Testing twelve moments of five fermion modes

The c are fermion operators, and n = c†c. Does any state have these means?
  (a) ⟨n₂⟩ = 0.82, ⟨n₃⟩ = 0.68, ⟨n₄⟩ = 0.44, ⟨n₅⟩ = 0.66, ⟨n₁n₄⟩ = 0.16, ⟨n₂n₃⟩ = 0.58, ⟨n₃n₅⟩ = 0.42, ⟨c†₃c₅⟩ = −0.04, ⟨n₅c†₁c₄⟩ = 0.12, ⟨n₅c†₂c₃⟩ = −0.12, ⟨c†₁c†₂c₄c₃⟩ = 0.04, ⟨c†₁c†₃c₅c₄⟩ = 0.08
  (b) ⟨n₂⟩ = 0.1, ⟨n₃⟩ = 0.1, ⟨n₄⟩ = 0.9, ⟨n₅⟩ = 0.6, ⟨n₁n₄⟩ = 0, ⟨n₂n₃⟩ = 0, ⟨n₃n₅⟩ = 0, ⟨c†₃c₅⟩ = 0.2, ⟨n₅c†₁c₄⟩ = −0.1, ⟨n₅c†₂c₃⟩ = 0, ⟨c†₁c†₂c₄c₃⟩ = −0.1, ⟨c†₁c†₃c₅c₄⟩ = 0.2
  (c) ⟨n₂⟩ = 0.06, ⟨n₃⟩ = 0.74, ⟨n₄⟩ = 0.38, ⟨n₅⟩ = 0.54, ⟨n₁n₄⟩ = 0.02, ⟨n₂n₃⟩ = 0.02, ⟨n₃n₅⟩ = 0.32, ⟨c†₃c₅⟩ = −0.02, ⟨n₅c†₁c₄⟩ = −0.06, ⟨n₅c†₂c₃⟩ = 0.08, ⟨c†₁c†₂c₄c₃⟩ = 0, ⟨c†₁c†₃c₅c₄⟩ = 0.04
  (d) ⟨n₂⟩ = 0.85, ⟨n₃⟩ = 0.3, ⟨n₄⟩ = 0.35, ⟨n₅⟩ = 1, ⟨n₁n₄⟩ = 0.2, ⟨n₂n₃⟩ = 0.25, ⟨n₃n₅⟩ = 0.25, ⟨c†₃c₅⟩ = −0.2, ⟨n₅c†₁c₄⟩ = 0.3, ⟨n₅c†₂c₃⟩ = −0.3, ⟨c†₁c†₂c₄c₃⟩ = 0.3, ⟨c†₁c†₃c₅c₄⟩ = 0

(a) For A = x₁·c†₁c₄ + x₂·c†₃c₂ + x₃·c†₅c₃ + x₄·n₅ with real x, every state has ⟨A†A⟩ = xᵀMx ≥ 0 (the G condition). Here Mᵢⱼ is the real part of ⟨Oᵢ†Oⱼ⟩, for the operators O in A. The given means are real, so the adjoint of each operator has the same mean:
  M₁₁ = ⟨n₄⟩ − ⟨n₁n₄⟩; M₁₂ = −⟨c†₁c†₂c₄c₃⟩; M₁₃ = ⟨c†₁c†₃c₅c₄⟩; M₁₄ = ⟨n₅c†₁c₄⟩
  M₂₂ = ⟨n₂⟩ − ⟨n₂n₃⟩; M₂₃ = 0; M₂₄ = ⟨n₅c†₂c₃⟩
  M₃₃ = ⟨n₃⟩ − ⟨n₃n₅⟩; M₃₄ = ⟨c†₃c₅⟩
  M₄₄ = ⟨n₅⟩
With the given numbers, M = [[0.28, −0.04, 0.08, 0.12], [−0.04, 0.24, 0, −0.12], [0.08, 0, 0.26, −0.04], [0.12, −0.12, −0.04, 0.66]]. No principal 2 × 2 minor is negative. Completing squares,
  50xᵀMx = (1/3)(−x₁ + 6x₂ − 3x₄)² + (1/13)(4x₁ + 13x₃ − 2x₄)² + (1/5018)(73x₁ + 386x₄)² + (13171/1158)x₁².

No square has a negative coefficient, which proves nothing by itself. But the means are those of −2|11100⟩ − 2|11010⟩ − 2|11001⟩ + 2|10101⟩ − 2|10011⟩ + 3|01110⟩ + 4|01101⟩ + 2|01011⟩ − |00111⟩ (created in the order of the modes), of squared norm 50.

(b) With the given numbers, M = [[0.9, 0.1, 0.2, −0.1], [0.1, 0.1, 0, 0], [0.2, 0, 0.1, 0.2], [−0.1, 0, 0.2, 0.6]]. Completing squares,
  10xᵀMx = (x₁ + x₂)² + (2x₁ + x₃ + 2x₄)² + (1/2)(−5x₁ + 2x₄)² − (17/2)x₁².

The squared forms are independent, so a negative coefficient makes xᵀMx negative for some x, and no state has these means. For example, A = n₅ + c†₁c₄ − c†₃c₂ − 3c†₅c₃ demands ⟨n₂⟩ + 9⟨n₃⟩ + ⟨n₄⟩ + ⟨n₅⟩ − 6⟨c†₃c₅⟩ − ⟨n₁n₄⟩ − ⟨n₂n₃⟩ − 9⟨n₃n₅⟩ + 2⟨n₅c†₁c₄⟩ − 2⟨n₅c†₂c₃⟩ + 2⟨c†₁c†₂c₄c₃⟩ − 6⟨c†₁c†₃c₅c₄⟩ ≥ 0, but 0.1 + 9·0.1 + 0.9 + 0.6 − 6·0.2 + 2·(−0.1) + 2·(−0.1) − 6·0.2 = −0.3.

(c) With the given numbers, M = [[0.36, 0, 0.04, −0.06], [0, 0.04, 0, 0.08], [0.04, 0, 0.42, −0.02], [−0.06, 0.08, −0.02, 0.54]]. Completing squares,
  50xᵀMx = 2(x₂ + 2x₄)² + (1/18)(18x₁ + 2x₃ − 3x₄)² + (1/666)(−4x₃ + 111x₄)² + (6911/333)x₃².

The means pass, and are those of −2|10100⟩ + |10010⟩ + 3|10001⟩ + |01100⟩ − |01010⟩ + |01001⟩ + 4|00110⟩ + 4|00101⟩ − |00011⟩, of squared norm 50.

(d) With the given numbers, M = [[0.15, −0.3, 0, 0.3], [−0.3, 0.6, 0, −0.3], [0, 0, 0.05, −0.2], [0.3, −0.3, −0.2, 1]]. Completing squares,
  20xᵀMx = (x₃ − 4x₄)² + 3(x₁ − 2x₂ + 2x₄)² − (1/2)(−3x₂ + 4x₄)² + (9/2)x₂².

No state has these means: A = −n₅ + 2c†₁c₄ + c†₃c₂ − 2c†₅c₃ demands ⟨n₂⟩ + 4⟨n₃⟩ + 4⟨n₄⟩ + ⟨n₅⟩ + 4⟨c†₃c₅⟩ − 4⟨n₁n₄⟩ − ⟨n₂n₃⟩ − 4⟨n₃n₅⟩ − 4⟨n₅c†₁c₄⟩ − 2⟨n₅c†₂c₃⟩ − 4⟨c†₁c†₂c₄c₃⟩ − 8⟨c†₁c†₃c₅c₄⟩ ≥ 0, but 0.85 + 4·0.3 + 4·0.35 + 1 + 4·(−0.2) − 4·0.2 − 0.25 − 4·0.25 − 4·0.3 − 2·(−0.3) − 4·0.3 = −0.2.